Two bosons in a one-dimensional trap with a point barrier

Two identical bosons A of mass 1 move on a continuous line, each in a harmonic trap with ħ = ω = 1, at whose centre sits a fixed point barrier B. Pairs repel by gδ(x − x′), with g(AA) = 5 and g(AB) = 2. E is the second level of even parity.

Bounds are rounded outwards (lower ones down, upper ones up). Gaps come from the printed numbers.

In mass-scaled coordinates this is a plane oscillator, where a pair of reduced mass μ makes a δ line of strength γ = g√μ: 5√(1/2) = 3.5355 for AA and 2√1 = 2.0000 for AB. Each ordering fills a wedge of angle φ, with cos²φ = (1/2) × 1/1² = 1/2 (45.00°) for AAB and φ = 90° for ABA. Free levels are 1, 3, 3, 5, 5, 5, 7, 7, …, and hard cores on all three pairs give 1 + 180°/45.00° in AAB, so 3 ≤ E ≤ 5.

In the free states with (2, 0) and (0, 2) quanta along and across AA, √π V = 3.5355 × [[1, 0], [0, 1/2]] + 2 × 2.0000 × [[3/8, 3/8], [3/8, 3/8]] ≈ [[5.036, 1.500], [1.500, 3.268]], with eigenvalues 2.411 and 5.893, so first order estimates 3 + 2.411/√π = 4.360.

Weinstein weakens each line by letting it act on only n Hermite modes. With G their free resolvent, each negative eigenvalue of 1/γ + G(ε) is a level lifted above ε. Take ε = 3.12 and the mode exp(−x²/2), which leaves 2.62 for the motion across. On one line G = Γ(−1.06)/2Γ(−0.56) = −2.2708. Between lines √π G = Σⱼ C(2j, j) 4⁻ʲ cos²ʲφ/(2j + 1 − ε):
AA and AB: −1/2.12 − (1/4)/0.12 + (3/32)/1.88 + (5/128)/3.88 + (35/2048)/5.88 + …, so the whole series gives G = −1.4052
AB and the other AB: −1/2.12, so G = −0.2661.
On AA and the normalized sum of the AB modes (whose coupling to AA gains √2), 1/γ + G = [[0.2828 − 2.2708, −1.9873], [−1.9873, 0.5000 − 2.2708 − 0.2661]], with eigenvalues −4.00 and −0.025. Of three free levels under 3.12, one can stay, so E ≥ 3.12. At 3.17, [[−1.286, −1.488], [−1.488, −1.329]] lifts one of three, too few.

Rayleigh–Ritz with polynomials in each wedge's polar coordinates gives upper bounds. Gaps are relative to the shift from 3, about 0.935.
n | trial functions | lower | upper | gap | time
1 | hard cores | 3.12 | 5.00 | 201% | 50 ms
2 | 15 | 3.932 | 4.000 | 7.3% | 80 ms
4 | 45 | 3.93432 | 3.93531 | 0.11% | 0.095 s
8 | 91 | 3.93499 | 3.93530 | 0.033% | 0.14 s
16 | 191 | 3.935200 | 3.935295 | 0.010% | 0.29 s
32 | 305 | 3.935263 | 3.935295 | 0.0034% | 0.68 s
So 3.935263 ≤ E ≤ 3.935295. Eight modes give 3.000 without AA (whose trial ⟨V⟩ is 0.402) and 3.607 without AB (whose trial ⟨V⟩ is 0.200).

The same methods enclose the other low levels of this symmetry.
level | free | bounds (lower at n = 8) | all cores hard
lowest | 1 | [2.5077, 2.5090] | 1 + 180°/90.00° ≈ 3.000 in ABA
third | 3 | [4.4252, 4.4287] | 3 + 180°/90.00° ≈ 5.000 in ABA
fourth | 5 | [5.83579, 5.83661] | 3 + 180°/45.00° ≈ 7.000 in AAB
fifth | 5 | [6.27987, 6.28036] | 5 + 180°/90.00° ≈ 7.000 in ABA
sixth | 5 | [6.3618, 6.3682] | 1 + 540°/90.00° ≈ 7.000 in ABA

Scaling all couplings:
g(AA), g(AB) | lower at n = 16 | upper
0.5, 0.2 | 3.1295046 | 3.1295063
2.5, 1 | 3.557858 | 3.557915
10, 4 | 4.338875 | 4.338944
50, 20 | 4.849566 | 4.849584